The minimal polynomial of three Pauli strings on four qubits

Each site has a spin ½ with Pauli matrices X, Y, Z, and a string is a product of these. Without writing a matrix, find the lowest eigenvalue E₀ of
  (a) H = Z₁ − Z₂Y₃ − X₁Y₂Z₄
  (b) H = Z₁ + Z₂Y₃ − 2X₁Y₂Z₄
  (c) H = 3Z₁ − 4Z₂Y₃ + X₁Y₂Z₄
  (d) H = 3Z₁ − 2Z₂Y₃ − 3X₁Y₂Z₄

(a) In H², only commuting pairs leave cross terms:
  2(Z₁)(−Z₂Y₃) = −2Z₁Z₂Y₃
Multiplying on,
  H² = 3 − 2Z₁Z₂Y₃
  H³ = 5Z₁ − 5Z₂Y₃ − 3X₁Y₂Z₄ + 2Y₁X₂Y₃Z₄
  H⁴ = 13 − 12Z₁Z₂Y₃

Try H⁴ = a + bH + cH² + dH³. Four of the coefficients require
  Z₁Z₂Y₃: −2c = −12
  Y₁X₂Y₃Z₄: 2d = 0
  constant: a + 3c = 13
  Z₁: b + 5d = 0
The only solution is a = −5, b = 0, c = 6, d = 0, and it fits every string. No lower degree works, so the eigenvalues are exactly the roots of x⁴ − 6x² + 5 = (x − 1)(x + 1)(x² − 5). The lowest root is −√5 ≈ −2.2361.

Dividing out that root leaves q(x) = x³ − √5 x² − x + √5, with q(E₀) = −8√5, and the projector on the lowest level is
  q(H)/q(E₀) = (1/4)[1 − (2√5/5)Z₁ + (2√5/5)Z₂Y₃ + (√5/5)X₁Y₂Z₄ − Z₁Z₂Y₃ − (√5/5)Y₁X₂Y₃Z₄].
Its trace is 16·(1/4) = 4, the number of ground states, and each coefficient in the bracket is that string's mean over them. As a check, ⟨H⟩ = −2√5/5 − 2√5/5 − √5/5 = −√5.

(b) The cross terms are
  2(Z₁)(Z₂Y₃) = 2Z₁Z₂Y₃
Multiplying on,
  H² = 6 + 2Z₁Z₂Y₃
  H³ = 8Z₁ + 8Z₂Y₃ − 12X₁Y₂Z₄ − 4Y₁X₂Y₃Z₄
  H⁴ = 40 + 24Z₁Z₂Y₃

Try H⁴ = a + bH + cH² + dH³. Four of the coefficients require
  Z₁Z₂Y₃: 2c = 24
  Y₁X₂Y₃Z₄: −4d = 0
  constant: a + 6c = 40
  Z₁: b + 8d = 0
The only solution is a = −32, b = 0, c = 12, d = 0, which fits every string and gives x⁴ − 12x² + 32 = (x − 2)(x + 2)(x² − 8). The lowest root is −2√2 ≈ −2.8284.

Now q(x) = x³ − 2√2 x² − 4x + 8√2, with q(E₀) = −16√2, and
  q(H)/q(E₀) = (1/4)[1 − (√2/2)Z₁ − (√2/2)Z₂Y₃ + (√2/2)X₁Y₂Z₄ + Z₁Z₂Y₃ + (√2/2)Y₁X₂Y₃Z₄].
Its trace is 16·(1/4) = 4. As a check, ⟨H⟩ = −√2/2 − √2/2 − 2·(√2/2) = −2√2.

(c) The cross terms are
  2(3Z₁)(−4Z₂Y₃) = −24Z₁Z₂Y₃
Multiplying on,
  H² = 26 − 24Z₁Z₂Y₃
  H³ = 174Z₁ − 176Z₂Y₃ + 26X₁Y₂Z₄ − 24Y₁X₂Y₃Z₄
  H⁴ = 1252 − 1248Z₁Z₂Y₃

Try H⁴ = a + bH + cH² + dH³. Four of the coefficients require
  Z₁Z₂Y₃: −24c = −1248
  Y₁X₂Y₃Z₄: −24d = 0
  constant: a + 26c = 1252
  Z₁: 3b + 174d = 0
The only solution is a = −100, b = 0, c = 52, d = 0, which fits every string and gives x⁴ − 52x² + 100 = (x² − 50)(x² − 2). The factor x² − 50 first vanishes at −5√2 ≈ −7.07 and x² − 2 first vanishes at −√2 ≈ −1.41. The lowest root is −5√2 ≈ −7.0711.

Now q(x) = x³ − 5√2 x² − 2x + 10√2, with q(E₀) = −480√2, and
  q(H)/q(E₀) = (1/4)[1 − (7√2/10)Z₁ + (7√2/10)Z₂Y₃ − (√2/10)X₁Y₂Z₄ − Z₁Z₂Y₃ + (√2/10)Y₁X₂Y₃Z₄].
Its trace is 16·(1/4) = 4. As a check, ⟨H⟩ = 3·(−7√2/10) − 4·(7√2/10) − √2/10 = −5√2.

(d) The cross terms are
  2(3Z₁)(−2Z₂Y₃) = −12Z₁Z₂Y₃
Multiplying on,
  H² = 22 − 12Z₁Z₂Y₃
  H³ = 90Z₁ − 80Z₂Y₃ − 66X₁Y₂Z₄ + 36Y₁X₂Y₃Z₄
  H⁴ = 628 − 528Z₁Z₂Y₃

Try H⁴ = a + bH + cH² + dH³. Four of the coefficients require
  Z₁Z₂Y₃: −12c = −528
  Y₁X₂Y₃Z₄: 36d = 0
  constant: a + 22c = 628
  Z₁: 3b + 90d = 0
The only solution is a = −340, b = 0, c = 44, d = 0, which fits every string and gives x⁴ − 44x² + 340 = (x² − 34)(x² − 10). The factor x² − 34 first vanishes at −√34 ≈ −5.83 and x² − 10 first vanishes at −√10 ≈ −3.16. The lowest root is −√34 ≈ −5.8310.

Now q(x) = x³ − √34 x² − 10x + 10√34, with q(E₀) = −48√34, and
  q(H)/q(E₀) = (1/4)[1 − (5√34/34)Z₁ + (5√34/34)Z₂Y₃ + (3√34/34)X₁Y₂Z₄ − Z₁Z₂Y₃ − (3√34/34)Y₁X₂Y₃Z₄].
Its trace is 16·(1/4) = 4. As a check, ⟨H⟩ = 3·(−5√34/34) − 2·(5√34/34) − 3·(3√34/34) = −√34.